The magnetization curve of the spin-(½, 1, 1) XX branched chain

Each cell n ∈ ℤ has spins aₙ, bₙ and cₙ of lengths ½, 1 and 1 (ħ = 1), and

H = H₀ − h Sᶻ_total, with H₀ = Σₙ [aˣₙcˣₙ + aʸₙcʸₙ + cˣₙaˣₙ₊₁ + cʸₙaʸₙ₊₁ + 0.75 (aˣₙbˣₙ + aʸₙbʸₙ)].

Bound M, the ground state's Sᶻ per cell, for h ≥ 0.

Bounds on energies, M and h are rounded outwards (lower ones down, upper ones up). Widths come from the printed bounds.

Let e(h) be the ground-state energy per cell. At h = 1.2, the translates of

K = aˣ₂cˣ₂ + aʸ₂cʸ₂ + 0.7 (cˣ₁aˣ₂ + cʸ₁aʸ₂) + 0.3 (cˣ₂aˣ₃ + cʸ₂aʸ₃) + 0.75 (aˣ₂bˣ₂ + aʸ₂bʸ₂) − 1.1 aᶻ₂ − 0.1 aᶻ₃ − 1.2 bᶻ₂ − 0.3 cᶻ₁ − 0.9 cᶻ₂

add up to H. The lowest sectors of K begin at −2.851 for total Sᶻ = 1 (22 states), −3.119 for 2 (13), −3.1731 for 3 (5) and −3 for 4 (1). So e(1.2) ≥ −3.174.

Below, L ≤ e comes in the same way from clusters of up to eight spins, with optimized weights. These are separate certificates, which are not printed, and L(1.2) = −3.118 improves on the bound from K. A matrix-product state with ⟨H₀⟩ ≤ ε and magnetization m (both rounded safely) gives e ≤ U = ε − hm, rounded up. Reversing all spins shows that M ≥ 0 for h > 0. A ground state at h is a trial state at h′, so (h′ − h)M ≤ U(h) − L(h′), and the best h′ on each side gives the last column. A cluster certificate proves M = 2.5 for h > 1.511.

h | ε | m | U | L | proved M
0 | −1.5259 | 0 | −1.5259 | −1.551 | within ±0.54
0.2 | −1.4558 | 0.7412 | −1.604 | −1.633 | 0.26 to 1.13
0.4 | −1.3214 | 1.2032 | −1.8026 | −1.83 | 0.84 to 1.51
0.6 | −1.1742 | 1.5 | −2.0742 | −2.104 | 1.22 to 1.66
0.8 | −1.0954 | 1.6041 | −2.3786 | −2.405 | 1.37 to 1.85
1 | −0.9163 | 1.8034 | −2.7197 | −2.749 | 1.57 to 2.00
1.2 | −0.7045 | 1.9959 | −3.0995 | −3.118 | 1.75 to 2.20
1.4 | −0.4111 | 2.2206 | −3.5199 | −3.538 | 2.00 to 2.41
1.6 | 0 | 2.5 | −4 | −4 | 2.5

The trial magnetization rises at every step of this grid until it saturates.

At h = 0.8, the rows 0.6 and 1.2 give (−2.104 + 2.3786)/0.2 ≤ M ≤ (−2.3786 + 3.118)/0.4. That interval depends on the cluster (a run of sites in the order a₁, b₁, c₁, a₂, …) as follows. The row c₁…a₃ beats the −3.174 of K on the same cluster, because K has simple weights in place of the optimal ones.

best of up to three clusters of each length, by the sum of both L | L(0.6) | L(1.2) | M(0.8) | width, as a part of saturation | time
c₁…c₂ | −2.163 | −3.22 | 1.07 to 2.11 | 42% | 0.03 s
c₁…a₃ | −2.144 | −3.161 | 1.17 to 1.96 | 32% | 0.04 s
a₁…c₂ | −2.14 | −3.156 | 1.19 to 1.95 | 30% | 0.08 s
c₁…c₃ | −2.104 | −3.128 | 1.37 to 1.88 | 20% | 0.1 s
first table (up to 8 spins) | −2.104 | −3.118 | 1.37 to 1.85 | 19% | 0.4 s

The rounded table can't prove an exactly flat plateau, but it limits how wide one can be. A state of magnetization M has ⟨H₀⟩ ≥ L + hM for every row of the first table. To be a ground state it must lie at or below every trial energy, which is possible only between the fields listed here for chosen values of M.

M | ⟨H₀⟩ ≥ | lowest h | highest h
1/2 | −1.533 | 0 | (−1.3214 + 1.533)/(1.2032 − 0.5) ≤ 0.31
3/2 | −1.204 | (−1.204 + 1.3214)/(1.5 − 1.2032) ≥ 0.39 | (−0.9163 + 1.204)/(1.8034 − 1.5) ≤ 0.95